A one-dimensional cluster A₂B with contact forces

The real line holds two bosons A of mass 9 and one particle B of mass 2. H = Σpᵢ²/2mᵢ + Σgᵢⱼδ(xᵢ − xⱼ) over three pairs (ħ = 1), where g(AA) = −1 and g(AB) = −1. Is A₂B stable, and where is the bottom E of its spectrum?

Decimal bounds, including those on the margin of stability, are rounded outwards (lower ones down, upper ones up). Percentages come from the printed bounds.

A pair of reduced mass μ has the cusp exp(−κ|x|), with κ = −μg: κ(AA) = 1 × 9/2 = 9/2 and κ(AB) = 1 × 18/11 = 18/11. So A₂ is bound at −½ × 9/2 × 1 = −9/4 and AB is bound at −½ × 18/11 × 1 = −9/11.

Hall–Post: the internal kinetic energy is the sum of the pairs' relative ones with weights (mᵢ + mⱼ)/20, and each weight divides that pair's energy. That gives E ≥ −(9/4)/(9/10) − 2 × (9/11)/(11/20) = −1325/242 ≥ −5.4753.

Barta: E is at least the least Hψ/ψ of any positive ψ. The product ψ of the three cusps cancels every δ, and decays in each gap at the rate a = Σκ of the pairs spanning it. With vᵢ = −∂ᵢ ln ψ/mᵢ, the two orderings up to reflection have
ordering | a | v | Hψ/ψ = −Σ½mv² | probability
AAB | 135/22, 36/11 | −15/22, 7/22, 18/11 | −2025/968 − 441/968 − 324/121 = −2529/484 | 15/19
ABA | 135/22, 135/22 | −15/22, 0, 15/22 | −2025/968 − 2025/968 = −2025/484 | 4/19
The least value, in AAB, proves E ≥ −2529/484 ≥ −5.2253. The probabilities go as 1/Πa, halved for ABA with no separate mirror image, and averaging gives E ≤ −4185/836 ≤ −5.0059.

The v need not be a gradient. Squaring ∂ᵢ + mᵢvᵢ proves E ≥ −max Σ½mv² whenever the separation speeds of two neighbours, before and after their exchange, add up to at least −2g: 2 for AA and 2 for AB. The optimum rounds to this, with v reversed and negated in mirror images.
ordering | v | Σ½mv²
AAB | −0.68, 0.32, 1.57 | 5.0065
ABA | −0.75, 0, 0.75 | 5.0625
In AAB, for instance, AA has 2 × 1 = 2 and AB has 1.25 + 0.75 = 2 with ABA. Hence E ≥ −5.0625.

For an upper bound, let the rate in a gap depend freely on the two groups that it separates: a = 6.2 for A–AB and 3.2 for B–A₂.
ordering | probability | v | Σ½mv² | contacts Σga
AAB | 0.7949 | −31/45, 1/3, 1.6 | 5.196 | −6.2 − 3.2 = −9.4
ABA | 0.2051 | −31/45, 0, 31/45 | 4.271 | −6.2 − 6.2 = −12.4
The unrounded entries give E ≤ −5.0094, and sums of 3, 8 and 24 such functions, with identical particles told apart and then symmetrized, give −5.0104, −5.0115 and −5.0117 (0.34 s).

Against E ≤ −5.0117, relative gaps are 9.2% for Hall–Post, 4.3% for Barta and 0.11% for the unrounded v, whose bound is −5.0170 (4 ms). Uncertified, the optimum's multipliers (and the trial state) give probability 0.810 (0.800) to AAB and 0.190 (0.200) to ABA, while ⟨δ⟩ is 4.92 (4.95) for AA and 2.56 (2.54) for AB.

Thresholds are −9/4 for B + A₂ and −9/11 for A + AB. So A₂B is stable, by at least 2.7617 and at most 2.7670, against B + A₂.